Bose–Hubbard model on the honeycomb lattice with second neighbours at filling 1/2

Each site of the infinite honeycomb lattice with second neighbours (short bonds to first and long bonds to second neighbours) holds any number of bosons, n = b†b. A site has 3 short bonds and 6 long bonds.
H = −Σ_short K_ij − ½ Σ_long K_ij + Σ u_i, with K_ij = b_i†b_j + h.c. and u = 3n(n − 1).
Bound e, the lowest energy per site at mean density ⟨n⟩ = 1/2.

Bounds and percentage ranges are rounded outwards (lower ends down, upper ends up). Gaps and other percentages come from the printed numbers.

Anderson's bound writes H as a sum of overlapping cluster Hamiltonians h, each at least its lowest level. A chemical potential handles the density: replacing u by v = u + 3.4n shifts e by 1.7. Each h conserves N = Σ n, so small N can be diagonalized (levels at or near the minimum are rounded down, to certified floors). For the tail of large N, h is bounded by a sum of one-site floors, since ±K_ij ≤ n_i + n_j.
A short bond has h = −K₁₂ + (1/6)(v₁ + v₂). On |1, 1⟩, |2, 0⟩ (symmetrized) it is [17/15, −2; −2, 32/15]. For N = 0…2 the lowest levels are 0, −0.4334, −0.428. For whole n the floor is 0.5n² − (14/15)n ≥ 0.6n − 16/15 on each end, so h ≥ 0.6N − 32/15, which is at least −0.3334 from N = 3 on.
A long bond has 1/2 times the h of a short bond.
So e ≥ −1.7 + 3/2 × (−0.4334) + 3 × (−0.2167) ≥ −3.001.

For the star of bonds around a site, let h be 0.54u + 2.02n at the centre, plus the mean of 0.23u + 1.07n − 1.5K over its 3 short neighbours, plus the mean of 0.23u + 1.08n − 1.5K over its 6 long neighbours. For N = 0…8 the lowest levels are 0, −0.22, −0.359, −0.441, −0.4798, −0.4799, −0.445, −0.377, −0.277, and none is below −0.146 from there to N = 17. For whole n the floor is 1.62n² − 2.6n ≥ 0.3n − 1.28 on the centre, 0.23n² − (28/75)n ≥ 0.3n − 133/300 on each of 3 tips and 0.115n² − 0.185n ≥ 0.3n − 0.51 on each of 6 tips, so h ≥ 0.3N − 5.67, which is at least −0.27 from N = 18 on. The stars add up to H with u replaced by u + 4.17n, so e ≥ −2.085 − 0.4799 ≥ −2.565.

Trial states bound e from above. The best Gutzwiller product of one-site states that was found has probabilities P(0), P(1), … ≈ 0.561, 0.381, 0.055, 0.003, <0.001, … with |⟨b⟩| = 0.69. From its unrounded amplitudes, on-site energy 0.3824 and hopping −2.853 give e ≤ −2.470. Products of clusters of 2 sites, holding 1/3 of the short bonds, give −2.473. Those of 3 sites, holding 4/9 of the short bonds and 1/9 of the long bonds, give −2.475. Those of 4 sites, holding 1/2 of the short bonds and 1/4 of the long bonds, give −2.477.

In the table, a cluster's bonds first have equal weights within a class, each with its share of its ends. Then each u, n and bond gets its own weight. The chemical potential is optimized for every entry. Sectors up to the listed N are certified one by one, on symmetric states, which hold the lowest level by Perron–Frobenius. A 4-clique is four mutually bonded sites. Gaps from the reweighted bounds to −2.477 are relative to T = 2.85, the size of the hopping energy in the cluster product.
clusters | sites | N ≤ | states in the largest sector | e ≥ (equal) | e ≥ (reweighted) | gap | seconds
bonds | 2, 2 | 24 | 13 | −3.001 | −3.001 | 18% | 0.1
triangles | 3, 3, 3 | 5 | 12 | −2.735 | −2.733 | 9.0% | 0.1
4-cliques | 4 | 6 | 23 | −2.713 | −2.713 | 8.3% | 0.04
stars | 10 | 17 | 11847 | −2.566 | −2.565 | 3.1% | 3

For the stars, leaving the weights of n or of u unoptimized gives −2.565 or −2.566. With all weights free, also making equivalent sites agree on every P(n) up to n = 4 adds nothing visible. At the reweighted optimum (−2.565) the 10-site cluster has N = 5, and P(n) ≈ 0.551, 0.399, 0.048, 0.002, <0.001, … on a site of degree 9, against 0.559, 0.384, 0.054, 0.003, <0.001, … in the cluster product. Thus −2.565 ≤ e ≤ −2.477, and the Gutzwiller bound is too high by 0.24% to 3.4% of T.

With the hopping scaled by s, using reweighted 4-cliques:
s | e ≥ | Gutzwiller e ≤ | its largest |⟨b⟩|
1/4 | −0.590 | −0.471 | 0.61
1/2 | −1.271 | −1.087 | 0.66
3/4 | −1.985 | −1.765 | 0.68
5/4 | −3.448 | −3.189 | 0.69
3/2 | −4.187 | −3.916 | 0.70
2 | −5.673 | −5.384 | 0.70
As e is concave in s, the true hopping energy at s = 1 is at least (−5.673 + 2.477)/1 = −3.196 and at most (−2.477 + 0.59)/0.75 = −2.516.